Ising model on the checkerboard lattice, with J₁, J₂, J₂′, J₃ and J₄

The infinite checkerboard lattice consists of the integer points (x, y) with x + y odd, with metric R² = x² + y². Only symmetries that also keep the grid of points with x and y both even count. Each site has a spin σ = ±1, and H = Σ J σᵢσⱼ, counting each pair once, with couplings labelled by symmetry class.

class | R² | example | pairs per site
1 | 2 | (1,0) to (0,1) | 2
2 | 4 | (−1,0) to (1,0) | 1
2′ | 4 | (0,1) to (2,1) | 1
3 | 8 | (−1,0) to (1,2) | 2
4 | 10 | (3,0) to (0,1) | 4

Bound the ground-state energy per site, E₀, for (J₁, J₂, J₂′, J₃, J₄) = (−3, −1, −1, 1, 2), (4, 1, −1, 1, −1), (4, −2, 1, 1, 1), (3, 2, −2, 2, 1), (3, −2, 2, 1, −1), (−8, −3, −1, 2, −1) and (5, 3, 1, −2, −1).

With spatial averages C = ⟨σᵢσⱼ⟩, the energy per site is E = 2J₁C₁ + J₂C₂ + J₂′C₂′ + 2J₃C₃ + 4J₄C₄. An inequality that holds in every state of a small cluster can be averaged over all the cluster's symmetry images. That makes it a linear constraint on these moments in any configuration, periodic or not. Below, a, b, c, … are the values on a cluster's sites, in order, and brackets give the classes of their pairs. Each step adds a constraint that the last optimum violates, and minimizes E again. The steps were picked from a wider search, with the final certificate known.

For (−3, −1, −1, 1, 2), E = −6C₁ − C₂ − C₂′ + 2C₃ + 8C₄. Term by term, E ≥ −18 at the moments (C₁, C₂, C₂′, C₃, C₄) = (1, 1, 1, −1, −1).
On the triangle a (0,−1), b (3,0), c (1,2) [bc in class 3; ab, ac in 4], ⟨(a+b+c)²⟩ = 3 + 2C₃ + 4C₄ ≥ 1, as the sum is odd, so L₁ = 1 + C₃ + 2C₄ ≥ 0. It was −2 at the last optimum; now linear programming gives E ≥ −14 at (1, 1, 1, 1, −1).
On the right triangle a (−2,−1), b (1,0), c (0,1) [bc in 1; ac in 3; ab in 4], (a+b−c)² ≥ 1 gives L₂ = 1 − C₁ − C₃ + C₄ ≥ 0. It was −2; now E ≥ −34/3 at (1, 1, 1, −1/3, −1/3).
On (1,0), (3,0), (0,1) [ac in 1; ab in 2; bc in 4], (b+c−a)² ≥ 1 gives L₃ = 1 − C₁ − C₂ + C₄ ≥ 0. It was −4/3; now E ≥ −10 at (1, −1/3, 1, −1/3, −1/3).
On (1,0), (−2,1), (0,1) [ac in 1; bc in 2′; ab in 4], (a+b−c)² ≥ 1 gives L₄ = 1 − C₁ − C₂′ + C₄ ≥ 0. It was −4/3; now E ≥ −26/3 at (1, −1/3, −1/3, −1/3, −1/3).
On (1,0), (0,1), (2,1) [ab, ac in 1; bc in 2′], (b+c−a)² ≥ 1 gives L₅ = 1 − 2C₁ + C₂′ ≥ 0. It was −4/3; now E ≥ −7 at (1/2, 0, 0, 0, −1/2).
The certificate is E + 7 = (9/4)L₁ + (1/4)L₂ + L₃ + (9/4)L₄ + (5/4)L₅, in which no term is negative. From above, a search of periodic cells suggests σ = −1 only where x − y ≡ 1, 3 mod 8 (8-site cell). Per cell 4 of 16, 4 of 8, 4 of 8, 8 of 16 and 24 of 32 pairs are antiparallel, which matches the optimum, so E₀ = −7.
Relative to the ordering energy (a uniformly random configuration’s energy minus this one’s), 7, the gap went 157%, 100%, 62%, 43%, 24%, 0, and dropping one constraint reopens it to 62% (L₁), 4.8% (L₂), 14% (L₃), 43% (L₄) or 24% (L₅). For general couplings the multipliers are (J₁ + J₂ + J₂′ + 2J₃ + 6J₄)/4 on L₁, (J₁ + J₂ + J₂′ − 6J₃ + 6J₄)/4 on L₂, −J₂ on L₃, (J₂ + 2J₃ − 3J₁ − 3J₂′ − 2J₄)/4 on L₄ and (J₂ + J₂′ + 2J₃ − 3J₁ − 2J₄)/4 on L₅. Varying J₃ alone, the proof holds for −3/2 ≤ J₃ ≤ 7/6. Below −3/2 the structure is beaten by σ = −1 only where x ≡ 0 mod 2 (2-site cell), with moments (−1, 1, 1, 1, −1).

For (4, 1, −1, 1, −1), E = 8C₁ + C₂ − C₂′ + 2C₃ − 4C₄. With L₁ to L₅, E ≥ −16 at (−1, −1, 1, −1, 1).
On (0,−1), (1,0), (2,1) [ab, bc in 1; ac in 3], (a+b+c)² ≥ 1 gives L₆ = 1 + 2C₁ + C₃ ≥ 0. It was −2; now E ≥ −12 at (−1, −1, 1, 1, 1).
On (0,−1), (3,0), (0,1) [ac in 2; ab, bc in 4], (a−b+c)² ≥ 1 gives L₇ = 1 + C₂ − 2C₄ ≥ 0. It was −2; now E ≥ −10 at (−1, 1, 1, 1, 1).
On the sites of L₄, (a−b+c)² ≥ 1 gives L₈ = 1 + C₁ − C₂′ − C₄ ≥ 0. It was −2; now E ≥ −8 at (−1, 1, −1, 1, 1).
On the sites of L₅, (a+b+c)² ≥ 1 gives L₉ = 1 + 2C₁ + C₂′ ≥ 0. It was −2; now E ≥ −6 at (−2/3, −1, 1/3, 1/3, 0).
The certificate is E + 6 = 2L₆ + L₇ + 2L₈ + L₉. Take σ = −1 only where 3x + y ≡ 1, 3 mod 8 (8-site cell). Per cell 12 of 16, 4 of 8, 4 of 8, 8 of 16 and 8 of 32 pairs are antiparallel, and the moments are (−1/2, 0, 0, 0, 1/2), so E₀ = −6.
Relative to the ordering energy, 6, the gap went 167%, 100%, 67%, 33%, 0, and dropping one constraint reopens it to 44% (L₆), 33% (L₇), 67% (L₈) or 33% (L₉). The simpler choice of σ = −1 only where x ≡ 0 mod 2 (2-site cell) has moments (−1, 1, 1, 1, −1), so the certificate's nonzero term is L₇ = 4, and it lies 4 above the lower bound.

For (4, −2, 1, 1, 1), E = 8C₁ − 2C₂ + C₂′ + 2C₃ + 4C₄. With L₁ to L₉, E ≥ −11 at (−1, 1, 1, 1, −1).
The certificate is E + 11 = 2L₁ + L₉ + 6(1 + C₁) + 2(1 − C₂). Take σ = −1 only where x ≡ 0 mod 2 (2-site cell). Per cell 4 of 4, 0 of 2, 0 of 2, 0 of 4 and 8 of 8 pairs are antiparallel, which matches the optimum, so E₀ = −11.
Relative to the ordering energy, 11, dropping one constraint reopens the gap to 18% (L₉). Dropping just L₁ costs nothing. For general couplings the multipliers are 2J₄ on L₁, 2J₃ − 2J₄ on L₆, J₂′ on L₉, 2J₁ − 2J₂′ − 4J₃ + 4J₄ on (1 + C₁) and −J₂ on (1 − C₂). Varying J₄ alone, the proof holds for 0 ≤ J₄ ≤ 1.

For (3, 2, −2, 2, 1), E = 6C₁ + 2C₂ − 2C₂′ + 4C₃ + 4C₄. With L₁ to L₉, E ≥ −10 at (−1, −1, 1, 1, −1).
On (−1,0), (1,0), (1,2) [ab in 2; bc in 2′; ac in 3], (a+b−c)² ≥ 1 gives L₁₀ = 1 + C₂ − C₂′ − C₃ ≥ 0. It was −2; now E ≥ −8 at (0, −1, 1, −1, 0).
The certificate is E + 8 = 2L₁ + 3L₆ + L₁₀ + (1 + C₂) + (1 − C₂′). Take σ = −1 only at (1,0), (0,1), (2,1), (1,2), with periods (4,0), (0,4) (8-site 2×2 cell). Per cell 8 of 16, 8 of 8, 0 of 8, 16 of 16 and 16 of 32 pairs are antiparallel, which matches the optimum, so E₀ = −8.
Relative to the ordering energy, 8, the gap went 25%, 0, and dropping one constraint reopens it to 25% (L₁), 33% (L₆) or 25% (L₁₀). As C₄ = (1/2)L₁ + (1/2)L₁₀ − (1/2)(1 + C₂) − (1/2)(1 − C₂′), any configuration within ε of E₀ has −(1/2)ε ≤ C₄ ≤ (1/2)ε.

For (3, −2, 2, 1, −1), E = 6C₁ − 2C₂ + 2C₂′ + 2C₃ − 4C₄. With L₁ to L₁₀, E ≥ −10 at (0, 1, −1, −1, 1).
On (1,0), (−2,1), (1,2) [ac in 2′; ab, bc in 4], (a−b+c)² ≥ 1 gives L₁₁ = 1 + C₂′ − 2C₄ ≥ 0. It was −2; now E ≥ −7 at (−1/2, 1, 0, 0, 1/2).
On the sites of L₃, (a−b+c)² ≥ 1 gives L₁₂ = 1 + C₁ − C₂ − C₄ ≥ 0. It was −1; now E ≥ −6 at (0, 1, −1, −1, 0).
The certificate is E + 6 = 2L₆ + (1/2)L₉ + (3/2)L₁₁ + L₁₂ + (1 − C₂). Take σ = −1 only at (1,0), (3,0), (0,1), (0,3), with periods (4,0), (0,4) (8-site 2×2 cell). Per cell 8 of 16, 0 of 8, 8 of 8, 16 of 16 and 16 of 32 pairs are antiparallel, which matches the optimum, so E₀ = −6.
Relative to the ordering energy, 6, the gap went 67%, 17%, 0, and dropping one constraint reopens it to 17% (L₆), 22% (L₁₁) or 17% (L₁₂). Dropping just L₉ costs nothing. The simpler choice of σ = −1 only where x ≡ 0 mod 2 (2-site cell) has moments (−1, 1, 1, 1, −1), so the certificate's nonzero term is L₁₁ = 4, and it lies (3/2)·4 = 6 above the lower bound.

For (−8, −3, −1, 2, −1), E = −16C₁ − 3C₂ − C₂′ + 4C₃ − 4C₄. With L₁ to L₁₂, E ≥ −28 at (1, 1, 1, −1, 1).
On the sites of L₁, (b+c−a)² ≥ 1 gives L₁₃ = 1 + C₃ − 2C₄ ≥ 0. It was −2; now E ≥ −20 at (1, 1, 1, 1, 1).
The certificate is E + 20 = 3L₃ + L₄ + 4L₁₃ + 12(1 − C₁). Take σ = +1 everywhere. Per cell 0 of 4, 0 of 2, 0 of 2, 0 of 4 and 0 of 8 pairs are antiparallel, which matches the optimum, so E₀ = −20.
Relative to the ordering energy, 20, the gap went 40%, 0, and dropping one constraint reopens it to 5.0% (L₄) or 40% (L₁₃). Dropping just L₃ costs nothing. For general couplings the multipliers are −J₂ on L₃, J₂ + 4J₃ + 4J₄ on L₄, 2J₃ on L₁₃, −2J₁ − 4J₃ − 4J₄ on (1 − C₁) and −J₂ − J₂′ − 4J₃ − 4J₄ on (1 − C₂′). Varying J₂ alone, the proof holds for −4 ≤ J₂ ≤ −3.

For (5, 3, 1, −2, −1), E = 10C₁ + 3C₂ + C₂′ − 4C₃ − 4C₄. With L₁ to L₁₃, E ≥ −11 at (−1/2, 0, 0, 1, 1/2).
On the sites of L₂, (b+c−a)² ≥ 1 gives L₁₄ = 1 + C₁ − C₃ − C₄ ≥ 0. It was −1; now E ≥ −46/5 at (−3/5, −3/5, 1/5, 1/5, 1/5).
On (−1,0), (1,0), (0,1) [ac, bc in 1; ab in 2], (a+b+c)² ≥ 1 gives L₁₅ = 1 + 2C₁ + C₂ ≥ 0. It was −4/5; now E ≥ −8 at (0, −1, −1, 1, 0).
The certificate is E + 8 = (1/2)L₇ + 2L₉ + L₁₀ + 3L₁₄ + (3/2)L₁₅. Take σ = −1 only where x + y ≡ 1 mod 4 (4-site √2×√2 cell). Per cell 4 of 8, 4 of 4, 4 of 4, 0 of 8 and 8 of 16 pairs are antiparallel, which matches the optimum, so E₀ = −8.
Relative to the ordering energy, 8, the gap went 38%, 15%, 0, and dropping one constraint reopens it to 38% (L₁₄) or 15% (L₁₅). Dropping just L₇, L₉ or L₁₀ costs nothing. As C₂ = −1 + (1/2)L₇ + L₉ + L₁₀ − L₁₄ − (1/2)L₁₅, and C₂ ≥ −1 always, any configuration within ε of E₀ has −1 ≤ C₂ ≤ −1 + ε.

The searches whose results were kept took 0.6 s.